Rydberg blockade on a king's graph with vacancies (27 atoms), at detuning Δ = 2

27 atoms sit on a square grid of spacing 1 (dots are empty):
  1  2  .  .  3  4
  5  6  7  .  8  9
 10 11 12  . 13 14
  .  .  . 15 16 17
 18 19 20  . 21 22
 23 24  . 25 26 27
A radius of 1.6 blockades 59 pairs. No such pair may be doubly excited. In units of half the Rabi frequency, H = −Σ σˣᵢ − Δk on the allowed configurations, where k counts excited atoms and Δ = 2. Bound the lowest energy E₀.

Bounds, including those on Hψ/ψ, ⟨k⟩ and the cliques' levels, are rounded outwards (lower ones down, upper ones up). Widths come from the printed bounds.

Keeping the blockade only inside the cliques {1,2,5,6}, {3,4,8,9}, {7,11,12}, {10}, {13,14,16,17}, {15,20}, {18,19,23,24}, {21,22,26,27}, {25} enlarges the space, which can only lower the energy. Each clique is then a superatom whose drive grows as √size, with lowest level −(2 + √(4 + 4×4))/2 > −3.237, −(2 + √(4 + 4×3))/2 = −3, −(2 + √(4 + 4×2))/2 > −2.733 and −(2 + √(4 + 4×1))/2 > −2.415, so E₀ ≥ −5×3.237 − 3 − 2.733 − 2×2.415 = −26.748.

Off-diagonal elements are ≤ 0, so E₀ ≥ min Hψ/ψ for any ψ > 0 (Barta). The N(k) configurations with k excitations leave at most F(k) atoms free to be excited. Take ψ = 0.95ᵏ. Then Hψ/ψ (last column) is lowest for an excited set that leaves the most free:
k | N | such a set | its free atoms | F | −k/0.95 − 2k − 0.95F ≥
0 | 1 | {} | {1…27} | 27 | −25.65
1 | 27 | {1} | {3,4,7…27} | 23 | −24.91
2 | 292 | {1,10} | {3,4,7,8,9,12…27} | 21 | −26.06
3 | 1627 | {1,7,10} | {3,4,8,9,13…27} | 19 | −27.21
4 | 5017 | {1,3,7,10} | {13…27} | 15 | −26.47
5 | 8626 | {1,7,10,25,27} | {3,4,8,9,13…19,23,24} | 13 | −27.62
6 | 8062 | {1,7,10,15,25,27} | {3,4,8,9,14,17,18,19,23,24} | 10 | −27.82
7 | 3791 | {1,7,10,15,17,25,27} | {3,4,8,9,18,19,23,24} | 8 | −28.97
8 | 740 | {1,3,7,10,14,15,22,25} | {18,19,23,24} | 4 | −28.23
9 | 32 | {1,3,7,10,14,15,18,22,25} | {} | 0 | −27.48
So this ψ gives E₀ ≥ −28.97. From above, ψ = 1.3ᵏ weights the rows by N×1.69ᵏ ≈ 1, 45.6, 834, 7853, 40,925, 118,917, 187,829, 149,266, 49,241, 3599. The unrounded weights give ⟨k⟩ ≥ 6.054, so E₀ ≤ −(2 + 2/1.3)⟨k⟩ ≤ −21.42.

Now let ψ be any function of k. Barta gives E₀ ≥ −28.16 if every ratio r(k) = ψ(k+1)/ψ(k) has F(k)r(k) ≤ 28.16 − 2k − k/r(k−1). Rounding each down:
  r(0) = 28.16/27 → 1.04296
  r(1) = (28.16 − 2 − 1/1.04296)/23 → 1.0957
  r(2) = (28.16 − 4 − 2/1.0957)/21 → 1.06355
  r(3) = (28.16 − 6 − 3/1.06355)/19 → 1.01785
  r(4) = (28.16 − 8 − 4/1.01785)/15 → 1.082
  r(5) = (28.16 − 10 − 5/1.082)/13 → 1.04145
  r(6) = (28.16 − 12 − 6/1.04145)/10 → 1.03988
  r(7) = (28.16 − 14 − 7/1.03988)/8 → 0.92855
  r(8) = (28.16 − 16 − 8/0.92855)/4 → 0.8861
and finally 28.16 − 18 − 9/0.8861 ≈ 0.0031 ≥ 0. This is a tridiagonal eigenproblem with squared off-diagonals (k+1)F(k) = 27, 46, 63, 76, 75, 78, 70, 64, 36. Rayleigh's upper bound replaces F(k) by its mean (k+1)N(k+1)/N(k), giving 27, 2²×292/27 ≈ 43.3, 3²×1627/292 ≈ 50.1, 4²×5017/1627 ≈ 49.3, 5²×8626/5017 ≈ 43.0, 6²×8062/8626 ≈ 33.6, 7²×3791/8062 ≈ 23.0, 8²×740/3791 ≈ 12.5, 9²×32/740 ≈ 3.50.

Barta's and Rayleigh's bounds, each optimized separately, with parameters counted after symmetry and widths relative to the 5.6249 that driving provably gains below −18:
  ψ(k), from the two tridiagonal eigenvalues (9 parameters): [−28.1597, −21.5551], 117%
  a factor per excited atom (23 parameters, 0.5 s): [−25.3347, −23.5753], 31%
  × a function of k (31 parameters, 0.5 s): [−25.0260, −23.5770], 26%
  × a factor per free atom (49 parameters, 5 s): [−23.8939, −23.6184], 4.9%
  × pair factors at distance 2 in the blockade graph (85 parameters, 42 s): [−23.7803, −23.6191], 2.9%
  eigenvector (all 28,215 configurations): [−23.6250, −23.6249]

Eigenvectors also give E₀ ≥ −21.8583 at Δ = 1.75 and −25.4599 at 2.25. By concavity in Δ, the ground state's ⟨k⟩ lies between 4(23.6249 − 21.8583) = 7.0664 and 4(25.4599 − 23.6249) = 7.34.